Quantum free energy of a well with a radial sextic term at T = 1/2

With ħ and Boltzmann's constant 1, H = (p_x² + p_y²)/2 + V on the whole plane, and V = (1/2)y² + (1/4)(x² + y²)³. Bound F = −T ln Z, where Z = tr e^(−H/T).

Bounds are rounded outwards (lower ones down, upper ones up), and the gaps between them come from the printed numbers, unless stated otherwise.

Expanded, V = (1/4)x⁶ + (3/4)x⁴y² + (3/4)x²y⁴ + (1/4)y⁶ + (1/2)y².

Take a Gaussian state centred at 0 with covariances [3/10, 0; 0, 4/15] in position and [1, 0; 0, 1] in momentum. By Wick, ⟨x⁶⟩ ≈ 0.4050, ⟨x⁴y²⟩ ≈ 0.0720, ⟨x²y⁴⟩ ≈ 0.0640, ⟨y⁶⟩ ≈ 0.28444 and ⟨y²⟩ ≈ 0.266667, so ⟨H⟩ ≈ 1.00000 + 0.10125 + 0.05400 + 0.04800 + 0.07111 + 0.13333 ≈ 1.40769. The covariances' product has eigenvalues (n + ½)² = 4/15, 3/10, and those Bose occupations give the entropy S = Σ[(n + 1)ln(n + 1) − n ln n] ≈ 0.27797. Any state has ⟨H⟩ − TS ≥ F (Gibbs–Bogoliubov), so F ≤ 1.2688.

Oscillator states |n,m⟩ of frequencies 5/3 and 2 have ⟨H⟩ ≈ 0.13500n³ + 0.20250n²m + 0.16875nm² + 0.078125m³ + 0.30375n² + 0.37125nm + 0.20156m² + 1.2890n + 1.5919m + 1.2943, whose lowest values are 1.294, 3.022, 3.166, 5.636, 5.909, 6.167. By Peierls's inequality their Boltzmann factors sum to at most Z, so all those with n, m ≤ 17 together give F ≤ 1.2673.

From below, V = (147/256)x² + (275/256)y² − 343/1024 + P with P = ((1/4)x² + (1/4)y² + 7/16)(x² + y² − 7/8)² ≥ 0. Dropping P lowers every level, and leaves a harmonic well with floor −343/1024 and ω² = 147/128, 275/128. The floor plus Σ T ln(2 sinh(ω/2T)), about −0.33496 + 0.47346 + 0.70548, gives F ≥ 0.8439.

Golden–Thompson, tr e^(A+B) ≤ tr e^A e^B, puts F above its classical value: Z ≤ (T/2π) ∫e^(−V/T). The first factor is 0.079577, and interval arithmetic puts the integral at most 2.7064, so F ≥ 0.7677.

Jensen's inequality for paths about their centroid (Feynman–Hibbs) smears V with variance 1/(12T) = 1/6 into (1/4)x⁶ + (3/4)x⁴y² + (3/4)x²y⁴ + (1/4)y⁶ + (3/4)x⁴ + (3/2)x²y² + (3/4)y⁴ + (1/2)x² + y² + 5/36. The same formula then bounds Z from below, with an integral of at least 0.9267, so F ≤ 1.3036.

Another split, picked for its gap in a larger basis, is V = (75/16)x² + (83/16)y² − 125/16 + P with P = ((1/4)x² + (1/4)y² + 5/4)(x² + y² − 5/2)². Now keep P, and let Π project on the harmonic well's states of few quanta. The levels of ΠHΠ bound F from above. Replacing P by the smaller PΠ(ΠPΠ)⁻¹ΠP (Bazley–Fox) bounds it from below, and changes only finitely many harmonic levels, so the rest sum exactly. Gaps are relative to the estimated mean energy above V's minimum, Δ ≈ 1.37.
quanta | states | F ≥ | F ≤ | gap/Δ | time
1 | 3 | 0.328 | 1.670 | 98% | <0.01 s
2 | 6 | 1.154 | 1.261 | 7.8% | <0.01 s
4 | 15 | 1.2065 | 1.2133 | 0.50% | <0.01 s
6 | 28 | 1.2079 | 1.2102 | 0.17% | 0.01 s
8 | 45 | 1.20834 | 1.20860 | 0.019% | 0.02 s
12 | 91 | 1.208408 | 1.208424 | 0.0012% | 0.05 s
16 | 153 | 1.2084122 | 1.2084133 | 8.0×10⁻⁵% | 0.1 s
22 | 276 | 1.2084122 | 1.2084125 | 2.2×10⁻⁵% | 0.3 s
With 15 states the first levels lie in [1.244, 1.250], [2.76, 2.80], [3.01, 3.04], [4.78, 4.84], [4.86, 4.90], [5.36, 5.42]. With the first split, 45 states would leave an unrounded gap of 0.91% of Δ. That split's harmonic bound beats the first row's lower bound.

These are the bounds on F over a range of temperatures, with each simple method's parameters chosen anew.
T | harmonic: F ≥ | classical: F ≥ | 276 states | Gaussian: F ≤ | Peierls: F ≤ | Hibbs: F ≤
1 | 0.333 | 0.523 | [0.862, 0.863] | 0.984 | 0.959 | 0.894
1/2 | 0.843 | 0.767 | [1.208, 1.209] | 1.269 | 1.268 | 1.304
1/4 | 0.930 | 0.644 | [1.245, 1.246] | 1.295 | 1.294 | 1.709
1/8 | 0.935 | 0.457 | [1.245, 1.246] | 1.295 | 1.293 | 4.761